Stability against breakup of a biexciton with hole masses 10 and 5 and electron masses 1.5 and 1 in a plane

Four point charges move in a continuous plane, with H = Σ pᵢ²/2mᵢ + Σᵢ<ⱼ qᵢqⱼ/rᵢⱼ and ħ = 1. Particles 1 to 4 have charges +1, +1, −1, −1 and masses 10, 5, 1.5, 1. E is the bottom of the spectrum, at zero total momentum. Labels such as 13 name groups of particles. Is there a bound state, and by how much?

All bounds are rounded outwards (lower ones down, upper ones up), with T and the required −V rounded up. Percentages come from the printed numbers and, except the first trial function's, are rounded down.

By the HVZ theorem the continuum starts at the lowest breakup into two fragments. A trial energy proves binding only against lower bounds on those. A fragment with no attraction counts as 0, and a pair with attraction −g/r and ν = 1/mᵢ + 1/mⱼ has −2g²/ν. Triples are bounded below by a verified local energy (Barta) or by their pairs. Upper bounds come from Gaussians or from their own breakups. Rounded outwards:
13: g = 1, ν = 23/30, energy [−2.6087, −2.6086]
14: g = 1, ν = 1.1, energy [−1.8182, −1.8181]
23: g = 1, ν = 13/15, energy [−2.3077, −2.3076]
24: g = 1, ν = 1.2, energy [−1.6667, −1.6666]
123: [−2.9242, −2.8977], at least 11% below its pair 13
124: [−2.1010, −2.0842], at least 14% below its pair 14
134: [−2.6498, −2.6369], at least 1.0% below its pair 13
234: [−2.3547, −2.3401], at least 1.4% below its pair 23

The breakups are:
fragments | their charges | energy
13 + 24 | 0, 0 | [−4.2754, −4.2752]
14 + 23 | 0, 0 | [−4.1259, −4.1257]
123 + 4 | +1, −1 | [−2.9242, −2.8977]
134 + 2 | −1, +1 | [−2.6498, −2.6369]
234 + 1 | −1, +1 | [−2.3547, −2.3401]
124 + 3 | +1, −1 | [−2.1010, −2.0842]
12 + 34 | +2, −2 | 0
The lowest is 13 + 24.

A first trial function is exp(−Σ aᵢⱼrᵢⱼ²), with a₁₃ = 2.7, a₁₄ = 0.0087, a₂₃ = 0.014, a₂₄ = 1.1 and the rest zero. Its kinetic energy is Σaν ≈ (2.7 × 23/30 + 0.0087 × 1.1 + 0.014 × 13/15 + 1.1 × 1.2) ≈ 3.41. Each ⟨1/r⟩ is √(2π/Ω), where Ω is the pair's resistance in a network of conductances aᵢⱼ: Ω₁₂ = 44.33, Ω₁₃ = 0.3696, Ω₁₄ = 44.54, Ω₂₃ = 44.24, Ω₂₄ = 0.9047, Ω₃₄ = 44.45. The potential energy is 0.3765 − 4.123 − 0.3756 − 0.3769 − 2.635 + 0.3760 ≈ −6.76. The total, about −3.35, is 22% short of −4.2754.

Sums of such Gaussians, with every aᵢⱼ locally optimized as a random search adds terms, under a growing cap on their widths, give in ball arithmetic the upper bounds U. Margins are relative, and rounded down.
Gaussians | U | margin below −4.2754 | seconds
1 | −3.34 | −21.9% | 0.07
3 | −4.04 | −5.51% | 0.2
8 | −4.46 | 4.31% | 0.5
20 | −4.7017 | 9.97% | 1.2
60 | −4.7656 | 11.4% | 3.2
200 | −4.7725 | 11.6% | 11
With one Gaussian, this search's gain over the function above is lost in the rounding.

U first passes −4.2754 with eight Gaussians. The system is bound, by at least 0.497. A separate splitting of H into triples gives E ≥ −5.868, so the binding energy is at most 1.60.

In the last trial state (⟨1/r⟩ is rounded so as to raise the energy, and ⟨r⟩ is uncertified):
pairs | qᵢqⱼ | ⟨1/r⟩ | ⟨r⟩ | ⟨r⟩ of the pair alone
12 | +1 | 2.0218 | 0.677 | –
13 | −1 | 4.1697 | 0.498 | 0.383
14 | −1 | 2.9095 | 0.676 | 0.550
23 | −1 | 3.4930 | 0.581 | 0.433
24 | −1 | 2.8868 | 0.670 | 0.600
34 | +1 | 1.8925 | 0.835 | –
Its potential energy is thus V ≤ −9.5447, and its kinetic energy is found to be T ≤ 3.5895/m₁ + 2.7678/m₂ + 3.3169/m₃ + 1.6489/m₄. For other masses the same state, best dilated, gives E ≤ −V²/(4T). That proves binding if it's below each breakup whose fragments don't have opposite charges, since a 1/r tail binds any that do. For example:
change | T | E ≤ | those breakups ≥ | verdict
m₁ × 0.8 | 4.8625 | −4.683 | −4.193 (13 + 24) | bound
m₁ × 1.25 | 4.7009 | −4.844 | −4.346 (13 + 24) | bound
m₂ × 0.8 | 4.9111 | −4.637 | −4.209 (13 + 24) | bound
m₂ × 1.25 | 4.6620 | −4.885 | −4.333 (13 + 24) | bound
m₃ × 0.8 | 5.3255 | −4.276 | −3.810 (13 + 24) | bound
m₃ × 1.25 | 4.3305 | −5.259 | −4.825 (13 + 24) | bound
m₄ × 0.8 | 5.1850 | −4.392 | −3.989 (13 + 24) | bound
m₄ × 1.25 | 4.4429 | −5.126 | −4.609 (13 + 24) | bound
At the original masses it's enough that −V ≥ 9.0345 > √(4 × 4.7727 × 4.2754). The repulsions add up to at most 3.915 and can only raise thresholds, so they could all be 13% stronger.